How heavy must a charge −0.6 be to bind to a one-electron ion of nuclear charge 0.96?

In atomic units and in the continuum, two distinguishable particles around a fixed centre 3 have H = p₁²/2 + p₂²/(2m) − 0.96/r₁₃ − 0.576/r₂₃ + 0.6/r₁₂. Bound m*, the infimum of the masses m for which H has a level below its continuum.

Final and intermediate bounds are rounded outwards (lower ones down, upper ones up), with their coefficients rounded in the safe direction. Gaps come from the printed bounds.

1. Projection. For m ≤ 25/12 the threshold is −0.4608, and states with particle 1 outside e^(−0.96r) have at least −0.1152 − 0.165888m ≥ −0.4608. With P the projector on that orbital, 1/r₁₂ ≥ P/√(r² + 1.81²), where r = r₂₃, by Cauchy–Schwarz and ⟨r₁₃²⟩ = 625/192 ≤ 1.81². So nothing binds unless particle 2 binds in −W, with rW = 0.6(0.96 − u/√(1 + u²)) and u = r/1.81. W is positive only for u < 24/7.

2. Hardy. Nothing binds if r²W ≤ 1/(8m). The slope of u²/√(1 + u²) is u(u² + 2)/(1 + u²)^(3/2), which rises until u = √2 and then stays above 1. The maximum of 0.96u − u²/√(1 + u²) lies at or below u = 0.71, since 0.71·2.5041/1.5041^(3/2) ≥ 0.96. There it equals u²/(1 + u²)^(3/2), which increases up to √2. So it's at most 0.71²/1.5041^(3/2) ≤ 0.274, and m* ≥ 1/(8·0.6·1.81·0.274) ≥ 0.420.

3. Bargmann. Binding needs 2m∫rW₊dr > 1. The integral is 0.6·1.81·[0.96u − √(1 + u²)] between 0 and 24/7, or 0.78192, so m* ≥ 1/(2·0.78192) = 3125/4887 ≥ 0.639.

4. Glaser, Grosse, Martin and Thirring. Binding needs 6m²∫r³W₊²dr ≥ 1. Here ∫u(0.96 − u/√(1 + u²))₊²du = 0.9608·(24/7)² − 0.96·((24/7)·(25/7) − ln(7)) − ln(25/7) ≤ 0.135, so m* ≥ 1/(0.6·1.81·√(6·0.135)) = 5000/4887 ≥ 1.023.

5. Binding at m = 1.8. The two atoms now lie at −0.4608 and −0.2985984, and E is the bottom of H's spectrum. Any state's mean energy bounds E from above. Put r₁₂ = x + y, r₁₃ = x + z, r₂₃ = y + z, with volume r₁₂r₁₃r₂₃ dx dy dz. For the weight exp(−αx − βy − γz), let Π = αβγ. In units of 1/Π³, the overlap (the integral of 1) is 2(α + β + γ)(αβ + αγ + βγ) − 4Π, and the integral of 1/r₁₂ is 2α²β² + (α + β + γ)Π. By parts, ψ = e^(−F) has ⟨p²⟩ = ⟨∇²F⟩/2. Between two exponentials with exponents a, b and a′, b′ at a particle, its p² gives (a + b)(a′ + b′) − (ab′ + a′b)(1 − cos θ), with θ the angle there, and the integral of 1 − cos θ₁ is 4α²(β + γ). Take ψ = φ + χ/3, with φ = exp(2r₁₂ − 7r₁₃ − 9r₂₃) and χ = exp(−8r₁₃ − 2r₂₃).
φ² has (α, β, γ) = (10, 14, 32), Π = 4480 and overlap 2·56·908 − 4·4480 = 83776. 1/r₁₂ gives 2·140² + 250880 = 290080, 1/r₁₃ gives 2·320² + 250880 = 455680 and 1/r₂₃ gives 2·448² + 250880 = 652288.
Then p₁² gives −2·290080 + 7·455680 = 2609600 and p₂² gives −2·290080 + 9·652288 = 5290432. The kinetic energy is (1/2)·2609600 + (5/18)·5290432 = 24969280/9 and the net attraction is −0.6·290080 + 0.96·455680 + 0.576·652288 = 639122.688.
φχ has (α, β, γ) = (13, 9, 26), Π = 3042 and overlap 2·48·689 − 4·3042 = 53976. 1/r₁₂ gives 2·117² + 146016 = 173394, 1/r₁₃ gives 2·338² + 146016 = 374504 and 1/r₂₃ gives 2·234² + 146016 = 255528. The three 1 − cos θ give 23660, 12636 and 59488.
Then p₁² gives 40·53976 + 16·23660 = 2537600 and p₂² gives 14·53976 + 4·12636 = 806208. The kinetic energy is (1/2)·2537600 + (5/18)·806208 = 4478240/3 and the net attraction is −0.6·173394 + 0.96·374504 + 0.576·255528 = 402671.568.
χ² has (α, β, γ) = (16, 4, 20), Π = 1280 and overlap 2·40·464 − 4·1280 = 32000. 1/r₁₂ gives 2·64² + 51200 = 59392, 1/r₁₃ gives 2·320² + 51200 = 256000 and 1/r₂₃ gives 2·80² + 51200 = 64000.
Then p₁² gives 8·256000 = 2048000 and p₂² gives 2·64000 = 128000. The kinetic energy is (1/2)·2048000 + (5/18)·128000 = 9536000/9 and the net attraction is −0.6·59392 + 0.96·256000 + 0.576·64000 = 246988.8.
Relative to φ², the other two have the weights (2/3)·(2240/1521)³ ≈ 2.129439 and (1/9)·(7/2)³ = 343/72. The sums are about 351159.0 for the norm, 11000680 for the kinetic energy and 2673214 for the attraction.
Multiplying the exponents by λ gives ⟨H⟩ ≤ 31.3268λ² − 7.61254λ. At λ ≈ 0.1215, E ≤ −7.61254²/(4·31.3268) ≤ −0.46246. That is below −0.4608.

Result: 1.023 ≤ m* ≤ 1.8. Relative to the mass at which the two atoms are degenerate, 25/9, the gaps are 49.7% (Hardy), 41.8% (Bargmann) and 28.0% (squared potential).

Second case. Two distinguishable particles around a fixed centre 3 have H = p₁²/2 + p₂²/(2m) − 0.96/r₁₃ − 0.64/r₂₃ + 2/(3r₁₂).

1. Projection. For m ≤ 27/16 the threshold is −0.4608, and states with particle 1 outside e^(−0.96r) have at least −0.1152 − 0.2048m ≥ −0.4608. With P the projector on that orbital, 1/r₁₂ ≥ P/√(r² + 1.81²), where r = r₂₃, by Cauchy–Schwarz and ⟨r₁₃²⟩ = 625/192 ≤ 1.81². So nothing binds unless particle 2 binds in −W, with rW = (2/3)(0.96 − u/√(1 + u²)) and u = r/1.81. W is positive only for u < 24/7.

2. Hardy. Nothing binds if r²W ≤ 1/(8m). The maximum of 0.96u − u²/√(1 + u²) lies at or below u = 0.71, since 0.71·2.5041/1.5041^(3/2) ≥ 0.96. There it equals u²/(1 + u²)^(3/2), which increases up to √2. So it's at most 0.71²/1.5041^(3/2) ≤ 0.274, and m* ≥ 1/(8·(2/3)·1.81·0.274) ≥ 0.378.

3. Bargmann. Binding needs 2m∫rW₊dr > 1. The integral is (2/3)·1.81·[0.96u − √(1 + u²)] between 0 and 24/7, or 0.8688, so m* ≥ 1/(2·0.8688) = 625/1086 ≥ 0.575.

4. Glaser, Grosse, Martin and Thirring. Binding needs 6m²∫r³W₊²dr ≥ 1. Here ∫u(0.96 − u/√(1 + u²))₊²du = 0.9608·(24/7)² − 0.96·((24/7)·(25/7) − ln(7)) − ln(25/7) ≤ 0.135, so m* ≥ 1/((2/3)·1.81·√(6·0.135)) = 500/543 ≥ 0.920.

5. Binding at m = 1.6. The two atoms now lie at −0.4608 and −0.32768, and E is the bottom of H's spectrum. Take ψ = φ + χ/3, with φ = exp(3r₁₂ − 10r₁₃ − 14r₂₃) and χ = exp(−13r₁₃ − 3r₂₃).
φ² has (α, β, γ) = (14, 22, 48), Π = 14784 and overlap 2·84·2036 − 4·14784 = 282912. 1/r₁₂ gives 2·308² + 1241856 = 1431584, 1/r₁₃ gives 2·672² + 1241856 = 2145024 and 1/r₂₃ gives 2·1056² + 1241856 = 3472128.
Then p₁² gives −3·1431584 + 10·2145024 = 17155488 and p₂² gives −3·1431584 + 14·3472128 = 44315040. The kinetic energy is (1/2)·17155488 + (5/16)·44315040 = 22426194 and the net attraction is −(2/3)·1431584 + 0.96·2145024 + 0.64·3472128 = 249524672/75.
φχ has (α, β, γ) = (20, 14, 40), Π = 11200 and overlap 2·74·1640 − 4·11200 = 197920. 1/r₁₂ gives 2·280² + 828800 = 985600, 1/r₁₃ gives 2·800² + 828800 = 2108800 and 1/r₂₃ gives 2·560² + 828800 = 1456000. The three 1 − cos θ give 86400, 47040 and 217600.
Then p₁² gives 91·197920 + 39·86400 = 21380320 and p₂² gives 33·197920 + 9·47040 = 6954720. The kinetic energy is (1/2)·21380320 + (5/16)·6954720 = 12863510 and the net attraction is −(2/3)·985600 + 0.96·2108800 + 0.64·1456000 = 6897664/3.
χ² has (α, β, γ) = (26, 6, 32), Π = 4992 and overlap 2·64·1180 − 4·4992 = 131072. 1/r₁₂ gives 2·156² + 319488 = 368160, 1/r₁₃ gives 2·832² + 319488 = 1703936 and 1/r₂₃ gives 2·192² + 319488 = 393216.
Then p₁² gives 13·1703936 = 22151168 and p₂² gives 3·393216 = 1179648. The kinetic energy is (1/2)·22151168 + (5/16)·1179648 = 11444224 and the net attraction is −(2/3)·368160 + 0.96·1703936 + 0.64·393216 = 1641996.8.
Relative to φ², the other two have the weights (2/3)·(33/25)³ = 1.533312 and (1/9)·(77/26)³ ≈ 2.8860884. The sums are about 964670.5 for the norm, 75179010 for the kinetic energy and 11591370 for the attraction.
Multiplying the exponents by λ gives ⟨H⟩ ≤ 77.9324λ² − 12.0158λ. At λ ≈ 0.07709, E ≤ −12.0158²/(4·77.9324) ≤ −0.46315. That is below −0.4608.

Result: 0.920 ≤ m* ≤ 1.6. Relative to the mass at which the two atoms are degenerate, 9/4, the gaps are 54.3% (Hardy), 45.6% (Bargmann) and 30.2% (squared potential).